Grand potential of free fermions on the stacked checkerboard lattice with two types of bond at T = 1

The infinite stacked checkerboard lattice has sites A and B in each cell (r₁,r₂,r₃). With a bare letter meaning cell 0, the bonds of type 1 are the translates of A–A(0,0,1), A–B, A–B(1,0,0), A–B(0,−1,0), A–B(1,−1,0) and B–B(0,0,1); those of type 2 are the translates of A–A(1,0,0) and B–B(0,1,0). Spinless fermions hop with the one-particle matrix h, whose elements are −1 on type 1 and −2 on type 2, with site energies 1 on A and −1 on B measured from the chemical potential. With Boltzmann's constant 1, bound W = −T ln 2 − Ω, where Ω is the grand potential per site.

Bounds are rounded outwards (lower ones down, upper ones up), and the gaps between them come from the printed numbers.

Over h's eigenvalues ε, Ω = ⟨ε⟩/2 − T⟨ln 2cosh(ε/2T)⟩. So W is the mean of g(x) = ln cosh((1/2)√x) over the spectrum of x = h². As a sum of T ln(1 + x/ν²) over Matsubara frequencies ν, g has derivatives of alternating sign. The largest absolute row sum of h is 11, so x ≤ 121.

Summing the squares in a row of hᵏ gives the diagonal of h²ᵏ.
At A, h²: 2×2² + 7×1² = 15; h⁴: 15² + 10×4² + 22×2² + 6×1² = 479; h⁶: 2×60² + 2×42² + 4×36² + 2×14² + 4×13² + 12×12² + 5×11² + 4×9² + 2×8² + 28×6² + 4×5² + 16×4² + 18×3² + 4×2² + 2×1² = 21309.
At B, h²: 2×2² + 7×1² = 15; h⁴: 15² + 2×6² + 10×4² + 20×2² + 6×1² = 543; h⁶: 2×64² + 59² + 2×42² + 4×36² + 2×20² + 6×18² + 8×13² + 12×12² + 4×9² + 2×8² + 24×6² + 4×5² + 14×4² + 18×3² + 4×2² + 2×1² = 28029.

For k = 0, 1, …, the moments mₖ = ⟨xᵏ⟩ begin 1, 15, 511, 24669, 1467439, 99920065, 7441796317, 588852880407. The means of (121 − x)xᵏ begin 106, 1304, 37162, 1517510, 77640054, 4648531548.

A Gauss, Radau or Lobatto rule replaces the spectrum by a few weighted nodes with the same moments up to order K, fixing none, one or both ends of x's range as nodes. The others are the roots of a polynomial that is orthogonal under the weight which vanishes at those ends. The rule integrates a Hermite interpolant of g, whose remainder has one sign, so rules with a node at 0 give lower bounds and the others upper bounds.
K = 1: Lobatto gives (106/121) g(0) + (15/121) g(121), so W ≥ 0.595.
   Gauss gives g(15), so W ≤ 1.264.
K = 2: Radau gives (286/511) g(0) + (225/511) g(511/15), so W ≥ 0.981.
   Radau gives 0.97518 g(652/53) + (143/5761) g(121) ≈ 1.0630 + 0.1193, so W ≤ 1.183.
K = 3: Lobatto gives 0.4979 g(0) + 0.49466 g(28.498) + 0.007462 g(121) ≈ 0 + 0.9798 + 0.0359, so W ≥ 1.015.
   Gauss, from the roots of 11x² − 654x + 4189, gives 0.8284 g(7.302) + 0.1716 g(52.15) ≈ 0.599 + 0.501, so W ≤ 1.100.
K = 4: Radau, from the roots of 54457x² − 4702863x + 70650884, gives 0.3954 g(0) + 0.53549 g(19.366) + 0.06911 g(66.99) ≈ 0 + 0.8136 + 0.2349, so W ≥ 1.048.
   Radau, from the roots of 186563x² − 9366401x + 49818233, gives 0.7708 g(6.047) + 0.2264 g(44.16) + 0.002825 g(121) ≈ 0.4767 + 0.5956 + 0.0136, so W ≤ 1.086.

Gaps are relative to the last row's midpoint, W ≈ 1.06, and some odd K are skipped.
K | W ≥ | W ≤ | gap/W
5 | 1.054 | 1.073 | 1.8%
6 | 1.0615 | 1.0698 | 0.78%
7 | 1.0627 | 1.0667 | 0.38%
8 | 1.0641 | 1.0661 | 0.19%
10 | 1.06479 | 1.06527 | 0.045%
12 | 1.06494 | 1.06507 | 0.012%
14 | 1.064981 | 1.065012 | 0.0029%
These rules and 14 exact moments took 0.2 s. The high-temperature series begins with about 1.875 − 2.661 + 8.566 − 38.67 ≈ −30.89, with growing terms. Over a range of T, K = 8 gives:
T | W ≥ | W ≤
4 | 0.433758 | 0.433759
2 | 0.738882 | 0.738899
1 | 1.0641 | 1.0661
1/2 | 1.300 | 1.322
1/4 | 1.430 | 1.484

The derivatives of ½√x tanh(√x/2T) and of √x alternate too. At K = 14, the first gives the energy −1.49307 ≤ ⟨H − μN⟩ ≤ −1.49277 per site, hence for the entropy s = (⟨H − μN⟩ − Ω)/T, 0.26505 ≤ s ≤ 0.26539. The second gives −1.637 ≤ Ω ≤ −1.598 at T = 0.